Replacing the long-range repulsion in a C₁₂H₁₂ hydrocarbon with one square by a short-range lower bound

The molecule is C₁₂H₁₂, with the SMILES C=CC=CC=C1C=CC1=CC=C. Its 12 carbons, numbered in that order, have one π orbital each, and the 12 bonds are 1–2–…–12 and 6–9. The Hamiltonian is H = −Σ tᵢⱼhᵢⱼ + U Σ nᵢ↑nᵢ↓ + Σ Vᵢⱼ(nᵢ − 1)(nⱼ − 1), where hᵢⱼ = Σσ (c†ᵢσ cⱼσ + h.c.) hops along a bond. The hopping tᵢⱼ is 2.2 eV on 2–3, 4–5, 6–7, 6–9, 8–9 and 10–11, and 2.6 eV on the other bonds, with U = 11.13 eV. The geometry is idealized as flat, with bonds of 1.4 Å, regular rings, radial bonds from the rings and 120° angles in the chains; 1–2–3–4, 2–3–4–5, 3–4–5–6, 4–5–6–9, 6–9–10–11 and 9–10–11–12 are trans. The last sum has each pair of atoms once. At r Å apart, Vᵢⱼ is the Mataga–Nishimoto form U/(1 + Ur/14.4) rounded to 0.01 eV, which at the shortest distances gives 5.35 eV at 1.40 Å, 4.40 eV at 1.98 Å and 3.87 eV at 2.425 Å.

E₀ is the lowest energy of this finite Pariser–Parr–Pople model with 12 π electrons. How much of the repulsion can a short-range model keep, while staying below it as an operator?

Bounds are rounded outwards (lower ones down, upper ones up), and the uniform repulsion W is rounded down. Errors come from the printed numbers.

Up to one-body terms the repulsion is ½Σᵢⱼ Vᵢⱼnᵢnⱼ, with Vᵢᵢ = U. Some of its rows are:
atom 1: 11.13, 5.35, 3.87, 2.88, 2.34, 1.95, 1.79, 1.56, 1.65, 1.52, 1.33, 1.23
atom 2: 5.35, 11.13, 5.35, 3.87, 2.88, 2.34, 2.16, 1.82, 1.92, 1.72, 1.48, 1.34
atom 3: 3.87, 5.35, 11.13, 5.35, 3.87, 2.88, 2.49, 2.09, 2.29, 2.04, 1.71, 1.54
atom 4: 2.88, 3.87, 5.35, 11.13, 5.35, 3.87, 3.28, 2.59, 2.83, 2.38, 1.95, 1.71
atom 5: 2.34, 2.88, 3.87, 5.35, 11.13, 5.35, 3.71, 3.08, 3.71, 3.08, 2.38, 2.04
atom 6: 1.95, 2.34, 2.88, 3.87, 5.35, 11.13, 5.35, 4.40, 5.35, 3.71, 2.83, 2.29

Put xᵢ = nᵢ − 1, so that Σxᵢ = 0; all eigenvalues below are on such neutral vectors. If V − W is positive semidefinite on them, dropping ½x·(V − W)x can only lower the energy. This is Onsager's argument, and it leaves the repulsion W and a one-body potential. The simpler model's ground state, tried in the full H, also gives an upper bound. A uniform on-site W can be as large as V's least eigenvalue, 4.536 eV, whose charge pattern is (0.001, 0.01, −0.04, 0.15, −0.29, 0.53, −0.33, 0.33, −0.53, 0.29, −0.14, 0.03). With W = 4.53 eV, the dropped term's mean in H's numerical ground state is spread over V's eigenvectors as follows.

eigenvalue v | ⟨x²⟩ along it | ½(v − 4.53)⟨x²⟩
4.536 | 0.5414 | 0.002
4.994 | 0.5123 | 0.119
5.117 | 0.4712 | 0.138
5.358 | 0.4173 | 0.173
5.831 | 0.4578 | 0.298
5.909 | 0.4475 | 0.309
7.151 | 0.2145 | 0.281
7.723 | 0.1748 | 0.279
9.770 | 0.1311 | 0.343
13.440 | 0.0743 | 0.331
18.459 | 0.0300 | 0.209

A small semidefinite program then chooses, for each of three ranges, a W that is positive semidefinite on neutral vectors and makes that mean nearly least, and V − W ⪰ 0 is checked exactly after rounding. The longest-ranged W is not shown. The table has each entry where some W isn't 0.

atom or pair | V | W on-site | W up to one bond
1 | 11.13 | 7.22 | 8.36
2 | 11.13 | 3.67 | 7.24
3 | 11.13 | 5.75 | 4.82
4 | 11.13 | 4.13 | 5.94
5 | 11.13 | 5.25 | 6.61
6 | 11.13 | 4.04 | 5.31
7 | 11.13 | 4.80 | 6.04
8 | 11.13 | 5.25 | 6.73
9 | 11.13 | 3.64 | 5.76
10 | 11.13 | 5.67 | 6.00
11 | 11.13 | 3.45 | 6.09
12 | 11.13 | 7.26 | 7.40
1–2 | 5.35 | 0 | 2.19
2–3 | 5.35 | 0 | 0.53
3–4 | 5.35 | 0 | 0.13
4–5 | 5.35 | 0 | 1.10
5–6 | 5.35 | 0 | 0.69
6–7 | 5.35 | 0 | 0.27
6–9 | 5.35 | 0 | 0.44
7–8 | 5.35 | 0 | 0.93
8–9 | 5.35 | 0 | 0.78
9–10 | 5.35 | 0 | 0.72
10–11 | 5.35 | 0 | 0.54
11–12 | 5.35 | 0 | 1.12

Each interacting model's energy is certified by Barta's inequality in Lieb's cone of spin-reflection-positive states, in about 6.4 s. The best determinant found, which breaks spin symmetry with |n↑ − n↓| up to 0.61, gives −19.224 eV, which is 2.975 eV above the last row's upper bound. Errors are measured from that bound, as shares of this correlation energy.

W | largest eigenvalue of V − W | dropped term's mean in H's state | Σ⟨nᵢ↑nᵢ↓⟩ in the simpler model | E₀ ≥ | E₀ ≤ | lower bound's error
none (Hartree) | 18.46 | 10.346 | 3.00 | −36.439 | −18.029 | 479%
uniform on-site | 13.93 | 2.482 | 2.05 | −25.013 | −21.793 | 95%
on-site | 13.50 | 1.759 | 1.95 | −24.192 | −21.905 | 67%
up to one bond | 10.62 | 0.839 | 1.85 | −23.110 | −22.114 | 31%
up to two bonds | 6.40 | 0.356 | 1.78 | −22.569 | −22.185 | 12%
all of V | 0.00 | 0.000 | 1.74 | −22.200 | −22.199 | –

Cutting V off in the fluctuations x, while keeping the one-body potential, isn't safe. Taking U alone or U and the bonds' Vᵢⱼ as W leaves least eigenvalues of −6.59 and −7.80 eV in V − W, and gives energies of about −15.296 and −22.700 eV, the first of which is above E₀.